The best order of 6 unequal parallel dipoles in a linear harmonic trap

6 classical particles move on the x axis: 3 of kind A (moment q = 1, trap energy 0.5x²), 1 of kind B (moment q = 1, trap energy 0.5x² − 0.5x) and 2 of kind C (moment q = 2, trap energy x² + 0.2x). A pair at distance r adds qq′/r³. Find the order in the ground state, and enclose its energy E₀.

Bounds, including the cost of other orders, are rounded outwards (lower ones down, upper ones up), and the closest rival's energy down and its slack up. Percentages come from the printed bounds.

In a fixed order each pair energy is convex in x′ − x, so it lies above its tangent at trial positions, a constant force 3qq′/r⁴. The particles then decouple. With G the net force on one from the others and the linear term, minimizing kx²/2 − Gx, where k = q, gives E ≥ E_trial − Σ (kx − G)²/(2k) for that whole order. Take AACCAB at −2.78, −1.73, −0.62, 0.62, 1.76, 2.85. For each later particle, a row gives the distance, the pair energy and the force on that particle.
A₁ | 1.05, 0.864, 2.468 | 2.16, 0.198, 0.276 | 3.4, 0.051, 0.045 | 4.54, 0.011, 0.007 | 5.63, 0.006, 0.003
A₂ | 1.11, 1.462, 3.952 | 2.35, 0.154, 0.197 | 3.49, 0.024, 0.02 | 4.58, 0.01, 0.007
C₃ | 1.24, 2.098, 5.076 | 2.38, 0.148, 0.187 | 3.47, 0.048, 0.041
C₄ | 1.14, 1.35, 3.552 | 2.23, 0.18, 0.243
A₅ | 1.09, 0.772, 2.125
particle | G | kx | slack
A₁ | −2.799 | −2.78 | 0.00018
A₂ | −1.708 | −1.73 | 0.00024
C₃ | −1.276 | −1.24 | 0.00032
C₄ | 1.323 | 1.24 | 0.0017
A₅ | 1.641 | 1.76 | 0.0071
B₆ | 2.919 | 2.85 | 0.0024
The rows' pair energies sum to 1.13 + 1.65 + 2.294 + 1.53 + 0.772, and the trap adds 10.315. The minimum for AACCAB is therefore in [17.679, 17.692].

trial for AACCAB | lower | upper | gap/E₀
equal spacing 1.1 from −2.75, matched to the equilibrium | 12.7 | 18.0 | 30%
equilibrium rounded to 0.1 | 16.4 | 17.8 | 7.9%
equilibrium rounded to 0.01 | 17.679 | 17.692 | 0.073%
equilibrium rounded to 0.001 | 17.69051 | 17.69062 | 0.00062%

The closest rival, ACCAAB, taken at −2.64, −1.39, −0.13, 0.94, 1.89, 2.97, has the unbalanced forces 0.003, 0.005, −0.031, −0.001, 0.007, −0.004, so it can't go below its energy less its slack, 17.7324 − 0.0003 = 17.7321. Certifying all 60 orders at their equilibria, in interval arithmetic, took 0.07 s. The table has the lowest 14 and the highest two.
rank | order | spacings | E, at least
1 | AACCAB | 1.05, 1.11, 1.24, 1.14, 1.10 | 17.69061
2 | ACCAAB | 1.25, 1.26, 1.07, 0.95, 1.08 | 17.7323
3 | ACACAB | 1.24, 1.07, 1.05, 1.13, 1.09 | 17.965
4 | AACCBA | 1.05, 1.11, 1.24, 1.14, 1.05 | 18.226
5 | ACCABA | 1.25, 1.26, 1.07, 0.95, 1.03 | 18.259
6 | AACACB | 1.05, 1.10, 1.05, 1.07, 1.30 | 18.344
7 | AAACCB | 1.04, 0.93, 1.05, 1.26, 1.31 | 18.470
8 | CACAAB | 1.13, 1.06, 1.06, 0.95, 1.08 | 18.477
9 | ACACBA | 1.24, 1.07, 1.05, 1.13, 1.04 | 18.498
10 | CCAAAB | 1.32, 1.05, 0.89, 0.94, 1.07 | 18.623
11 | ACAACB | 1.24, 1.06, 0.89, 1.06, 1.29 | 18.72
12 | ACCBAA | 1.25, 1.26, 1.07, 0.93, 1.03 | 18.72
13 | CAACAB | 1.11, 0.90, 1.04, 1.12, 1.09 | 18.81
14 | CACABA | 1.13, 1.06, 1.06, 0.95, 1.03 | 19.00
59 | BAAACC | 0.99, 0.90, 0.87, 1.02, 1.30 | 22.83
60 | CBAAAC | 1.11, 0.87, 0.85, 0.87, 1.08 | 22.91
The first equilibrium's energy is at most 17.69062. So 17.69061 ≤ E₀ ≤ 17.69062, and the ground state is AACCAB. Any other order costs at least 0.041 more, about 0.23% of E₀.